Solvable potentials from below for a linear-plus-quadratic potential in three dimensions

(a) A particle in three dimensions has H = −∇² + V with V = 2r² + r/2 (ħ²/2m = 1). E₀ < E₁ < … are its levels among radial states. Bound the first levels from below, each by its own solvable potential, and enclose the spacing E₁ − E₀.
(b) As in (a), with V = 2r² + 4r.
(c) As in (a), with V = 2r² + 9r.

Bounds are rounded outwards (lower ones down, upper ones up). Percentages and bounds on E₁ − E₀ come from the rounded numbers as printed.

(a) Here ∇²ψ = ψ″ + 2ψ′/r, with weight r².

By the min–max principle, V ≥ V₀ + C everywhere puts each level at least C above the matching level of V₀. The best V₀ can differ for each n.

Level n = 0. The harmonic potential V₀ = 49r²/25 has levels eₙ = (7/5)(4n + 3). Since
  V − V₀ = r²/25 + r/2 ≥ 0
min–max gives E₀ ≥ 21/5.

Level n = 1. With the same comparison to V₀ = 49r²/25, min–max gives E₁ ≥ 49/5.

Level n = 2. The harmonic potential V₀ = 19881r²/10000 has levels eₙ = (141/100)(4n + 3). Since
  V − V₀ = 119r²/10000 + r/2 ≥ 0
min–max gives E₂ ≥ 1551/100.

Upper bounds. The eigenvalues of H on any two-dimensional subspace, its Ritz values, lie above E₀ and E₁ in turn. Take φ = r^(3/2) e^(−3r) and the orthogonal χ = (r − 1)φ. Matrix elements are taken as (g, Hh) = ∫(g′h′ + Vgh). Averaging over the normalized φ², ⟨rⁿ⁺¹⟩/⟨rⁿ⟩ = (n + 6)/6, so ⟨1/r²⟩ = 9/5, ⟨1/r⟩ = 6/5, ⟨r⟩ = 1, ⟨r²⟩ = 7/6, ⟨r³⟩ = 14/9 and ⟨r⁴⟩ = 7/3. Then
  (φ, Hφ) = ⟨2r² + r/2 + 9 − 9/r + 9/(4r²)⟩ = 7/3 + 1/2 + 9 − 54/5 + 81/20 = 61/12
  (φ, Hχ) = ⟨2r³ − 3r²/2 + 17r/2 − 21 + 51/(4r) − 9/(4r²)⟩ = 28/9 − 7/4 + 17/2 − 21 + 153/10 − 81/20 = 1/9
  (χ, Hχ) = ⟨2r⁴ − 7r³/2 + 10r² − 65r/2 + 157/4 − 33/(2r) + 9/(4r²)⟩ = 14/3 − 49/9 + 35/3 − 65/2 + 157/4 − 99/5 + 81/20 = 17/9
  ‖χ‖² = ⟨r² − 2r + 1⟩ = 7/6 − 2 + 1 = 1/6
The Ritz values solve (E − 61/12)(E − 34/3) = 2/27, so E₀ ≤ 197/24 − √((25/8)² + 2/27) < 5.08 and E₁ ≤ 197/24 + √((25/8)² + 2/27) < 11.35.

So 4.20 ≤ E₀ ≤ 5.08 and 9.80 ≤ E₁ ≤ 11.35, which gives 4.72 ≤ E₁ − E₀ ≤ 7.15. Numerically (not certified) the levels are 4.710, 10.605 and 16.440, so the lower bounds 4.20, 9.80 and 15.51 miss by 8.7%, 14% and 16% of the first spacing.

(b) Level n = 0. The isotonic potential V₀ = 16r²/9 − 5/(36r²) has levels eₙ = (4/3)(4n + 8/3). Since
  r²(V − V₀ − 5/2) = 2r⁴/9 + 4r³ − 5r²/2 + 5/36 = (r − 2/5)²(2r²/9 + 188r/45 + 259/450) + (52/225)(r − 9/20)² ≥ 0
min–max gives E₀ ≥ 32/9 + 5/2 = 109/18.

Level n = 1. The isotonic potential V₀ = 49r²/25 − 4/(25r²) has levels eₙ = (7/5)(4n + 13/5). Since
  r²(V − V₀ − 7/3) = r⁴/25 + 4r³ − 7r²/3 + 4/25 = r(r − 1/3)²(r/25 + 302/75) + (26/75)(r − 2/3)² + 2r/135 + 4/675 ≥ 0
min–max gives E₁ ≥ 231/25 + 7/3 = 868/75.

Level n = 2. With the same comparison to V₀ = 49r²/25 − 4/(25r²), min–max gives E₂ ≥ 371/25 + 7/3 = 1288/75.

Upper bounds. Take φ = r e^(−3r) and the orthogonal χ = (r − 5/6)φ. Averaging over the normalized φ², ⟨rⁿ⁺¹⟩/⟨rⁿ⟩ = (n + 5)/6, so ⟨1/r²⟩ = 3, ⟨1/r⟩ = 3/2, ⟨r⟩ = 5/6, ⟨r²⟩ = 5/6, ⟨r³⟩ = 35/36 and ⟨r⁴⟩ = 35/27. Then
  (φ, Hφ) = ⟨2r² + 4r + 9 − 6/r + 1/r²⟩ = 5/3 + 10/3 + 9 − 9 + 3 = 8
  (φ, Hχ) = ⟨2r³ + 7r²/3 + 17r/3 − 33/2 + 7/r − 5/(6r²)⟩ = 35/18 + 35/18 + 85/18 − 33/2 + 21/2 − 5/2 = 1/9
  (χ, Hχ) = ⟨2r⁴ + 2r³/3 + 67r²/18 − 218r/9 + 101/4 − 15/(2r) + 25/(36r²)⟩ = 70/27 + 35/54 + 335/108 − 545/27 + 101/4 − 45/4 + 25/12 = 121/54
  ‖χ‖² = ⟨r² − 5r/3 + 25/36⟩ = 5/6 − 25/18 + 25/36 = 5/36
The Ritz values solve (E − 8)(E − 242/15) = 4/45, so E₀ ≤ 181/15 − √((61/15)² + 4/45) < 8.0 and E₁ ≤ 181/15 + √((61/15)² + 4/45) < 16.2.

So 6.0 ≤ E₀ ≤ 8.0 and 11.5 ≤ E₁ ≤ 16.2, which gives 3.5 ≤ E₁ − E₀ ≤ 10.2. Numerically (not certified) the levels are 7.68, 15.24 and 22.32, so the lower bounds 6.0, 11.5 and 17.1 miss by 22%, 49% and 69% of the first spacing.

(c) Level n = 0. The Coulomb potential V₀ = −4/r has levels eₙ = −4/(n + 1)². Since
  r(V − V₀ − 51/4) = 2r³ + 9r² − 51r/4 + 4 = 2r(r − 1/2)² + 11(r − 53/88)² + 7/704 ≥ 0
min–max gives E₀ ≥ −4 + 51/4 = 35/4.

Level n = 1. The Coulomb potential V₀ = −10/r has levels eₙ = −25/(n + 1)². Since
  r(V − V₀ − 83/4) = 2r³ + 9r² − 83r/4 + 10 = 2r(r − 1)² + 13(r − 7/8)² + 3/64 ≥ 0
min–max gives E₁ ≥ −25/4 + 83/4 = 29/2.

Level n = 2. The Coulomb potential V₀ = −16/r has levels eₙ = −64/(n + 1)². Since
  r(V − V₀ − 134/5) = 2r³ + 9r² − 134r/5 + 16 = 2r(r − 1)² + 13(r − 72/65)² + 16/325 ≥ 0
min–max gives E₂ ≥ −64/9 + 134/5 = 886/45.

Upper bounds. Take φ = r^(3/2) e^(−7r/2) and the orthogonal χ = (r − 6/7)φ. Averaging over the normalized φ², ⟨rⁿ⁺¹⟩/⟨rⁿ⟩ = (n + 6)/7, so ⟨1/r²⟩ = 49/20, ⟨1/r⟩ = 7/5, ⟨r⟩ = 6/7, ⟨r²⟩ = 6/7, ⟨r³⟩ = 48/49 and ⟨r⁴⟩ = 432/343. Then
  (φ, Hφ) = ⟨2r² + 9r + 49/4 − 21/(2r) + 9/(4r²)⟩ = 12/7 + 54/7 + 49/4 − 147/10 + 441/80 = 1399/112
  (φ, Hχ) = ⟨2r³ + 51r²/7 + 127r/28 − 49/2 + 51/(4r) − 27/(14r²)⟩ = 96/49 + 306/49 + 381/98 − 49/2 + 357/20 − 189/40 = 281/392
  (χ, Hχ) = ⟨2r⁴ + 39r³/7 − 335r²/196 − 3125r/98 + 157/4 − 99/(7r) + 81/(49r²)⟩ = 864/343 + 1872/343 − 1005/686 − 9375/343 + 157/4 − 99/5 + 81/20 = 919/343
  ‖χ‖² = ⟨r² − 12r/7 + 36/49⟩ = 6/7 − 72/49 + 36/49 = 6/49
The Ritz values solve (E − 1399/112)(E − 919/42) = 78961/18816, so E₀ ≤ 11549/672 − √((3155/672)² + 78961/18816) < 12.1 and E₁ ≤ 11549/672 + √((3155/672)² + 78961/18816) < 22.4.

So 8.7 ≤ E₀ ≤ 12.1 and 14.5 ≤ E₁ ≤ 22.4, which gives 2.4 ≤ E₁ − E₀ ≤ 13.7. Numerically (not certified) the levels are 11.32, 21.17 and 29.97, so the lower bounds 8.7, 14.5 and 19.6 miss by 27%, 68% and 105% of the first spacing.